Hydrogen in a spherical cavity with a harmonic potential: hypervirial bounds

In atomic units, H = −½∇² − 1/r + 0.0002r² acts in the 3D continuum region r < 8, with ψ = 0 at r = 8. Use moments of the density to locate E, the second level with ℓ = 2, and its force on the wall at r = R = 8, meaning −∂E/∂R at fixed potential. Levels are counted within that sector.

Bounds, including intermediate ones, are rounded outwards (lower ones down, upper ones up). Gaps come from the printed numbers.

With r = 8x and e = 128E, u = r × (radial function) obeys −u″ + Qu = eu, where Q = 6/x² − 16/x + (1024/625)x². Let ∫u² dx = 1 and w = u′(1)². For g(0) = 0, the commutator with g∂ + ∂g gives ⟨Dg⟩ = g(1)w, where Dg = ½g‴ + 2(e − Q)g′ − Q′g. So
  g = x: w = 2e + 16⟨1/x⟩ − (4096/625)⟨x²⟩
  g = x²: w = 4e⟨x⟩ − 12⟨1/x⟩ + 48 − (6144/625)⟨x³⟩
  g = x³: w = 6e⟨x²⟩ − 21 + 80⟨x⟩ − (8192/625)⟨x⁴⟩
  g = x⁴: w = 8e⟨x³⟩ − 24⟨x⟩ + 112⟨x²⟩ − (2048/125)⟨x⁵⟩
  g = x⁵: w = 10e⟨x⁴⟩ − 18⟨x²⟩ + 144⟨x³⟩ − (12288/625)⟨x⁶⟩
  g = x⁶: w = 12e⟨x⁵⟩ + 176⟨x⁴⟩ − (14336/625)⟨x⁷⟩
  g = x⁷: w = 14e⟨x⁶⟩ + 33⟨x⁴⟩ + 208⟨x⁵⟩ − (16384/625)⟨x⁸⟩
  g = x⁸: w = 16e⟨x⁷⟩ + 84⟨x⁵⟩ + 240⟨x⁶⟩ − (18432/625)⟨x⁹⟩
If Dg > 0 inside and g(1) ≤ 0, the two sides have opposite signs, so no level has that e. Dg is linear in e, so checking two energies excludes all between. The windows below are placed knowing the levels, from local-energy bounds.

g = x − 16x² + 228x³ − 1470x⁴ + 4079x⁵ − 5431x⁶ + 3456x⁷ − 847x⁸ has g(1) = 0 and
  x·Dg = e(2x − 64x² + 1368x³ − 11760x⁴ + 40790x⁵ − 65172x⁶ + 48384x⁷ − 13552x⁸) + 208 − 5556x + 53520x² − (148792846/625)x³ + (367208304/625)x⁴ − (527997776/625)x⁵ + (16794612/25)x⁶ − (177172752/625)x⁷ + (77858816/625)x⁸ − (56623104/625)x⁹ + (15611904/625)x¹⁰.
At e = 17 that is 208 − 5522x + 52432x² − (134257846/625)x³ + (242258304/625)x⁴ − (94604026/625)x⁵ − (10903488/25)x⁶ + (336907248/625)x⁷ − (66131184/625)x⁸ − (56623104/625)x⁹ + (15611904/625)x¹⁰, which stays above 1.2 on 0 < x < 1, coming closest near x = 0.75.
At e = 26 that is 208 − 5504x + 51856x² − (126562846/625)x³ + (176108304/625)x⁴ + (134839724/625)x⁵ − (25567188/25)x⁶ + (609067248/625)x⁷ − (142361184/625)x⁸ − (56623104/625)x⁹ + (15611904/625)x¹⁰, which stays above 0.55 on 0 < x < 1, coming closest near x = 1.
This excludes 17 ≤ e ≤ 26.

g = 2x − 36x² + 315x³ − 1510x⁴ + 4064x⁵ − 6290x⁶ + 5558x⁷ − 2607x⁸ + 504x⁹ has g(1) = 0 and
  x·Dg = e(4x − 144x² + 1890x³ − 12080x⁴ + 40640x⁵ − 75480x⁶ + 77812x⁷ − 41712x⁸ + 9072x⁹) + 464 − 8343x + 61440x² − (151428192/625)x³ + (365981184/625)x⁴ − (115969346/125)x⁵ + (24045396/25)x⁶ − (391848432/625)x⁷ + (35170688/125)x⁸ − (91062272/625)x⁹ + (48052224/625)x¹⁰ − (2064384/125)x¹¹.
At e = 30 that is 464 − 8223x + 57120x² − (115990692/625)x³ + (139481184/625)x⁴ + (36430654/125)x⁵ − (32564604/25)x⁶ + (1067126568/625)x⁷ − (121249312/125)x⁸ + (79037728/625)x⁹ + (48052224/625)x¹⁰ − (2064384/125)x¹¹, which stays above 0.28 on 0 < x < 1, coming closest near x = 0.44.
At e = 33 that is 464 − 8211x + 56688x² − (112446942/625)x³ + (116831184/625)x⁴ + (51670654/125)x⁵ − (38225604/25)x⁶ + (1213024068/625)x⁷ − (136891312/125)x⁸ + (96047728/625)x⁹ + (48052224/625)x¹⁰ − (2064384/125)x¹¹, which stays above 0.19 on 0 < x < 1, coming closest near x = 0.41.
This excludes 30 ≤ e ≤ 33.

Local-energy bounds show that the second level is the only one between e = 33 and 82, with the next Δ ≈ 64.8 higher. For each degree of g, linear programs extend chains of excluded windows inwards from those two values until the steps become small, each aimed part of the way to the known level and checked exactly. On what is left, any g with g(1) = 1 puts w between the extremes of Dg.
degree | new windows | e ≥ | e ≤ | gap/Δ | w ≥ | w ≤ | seconds
4 | 0 | 33 | 82 | 0.76 | – | – | 0.05
6 | 0 | 33 | 82 | 0.76 | – | – | 0.06
8 | 0 | 33 | 82 | 0.76 | – | – | 0.09
10 | 3 | 44 | 82 | 0.59 | – | – | 0.2
12 | 15 | 48.5 | 51.8 | 0.051 | 129.0 | 135.8 | 0.6
14 | 11 | 49.62 | 50.01 | 0.0060 | 131.33 | 132.14 | 0.7
16 | 14 | 49.764 | 49.798 | 5.2e-4 | 131.625 | 131.694 | 1
The best of these give 0.38878 ≤ E ≤ 0.38905, and the force w/(2R³) = w/1024 lies between 0.128540 and 0.128608.

The eigenfunction has e ≈ 49.8, ⟨1/x⟩ ≈ 2.157, ⟨x⟩ ≈ 0.5634 and ⟨x²⟩ ≈ 0.3692 (uncertified), so the first relation reads w ≈ 99.6 + 34.5 − 2.4 ≈ 132.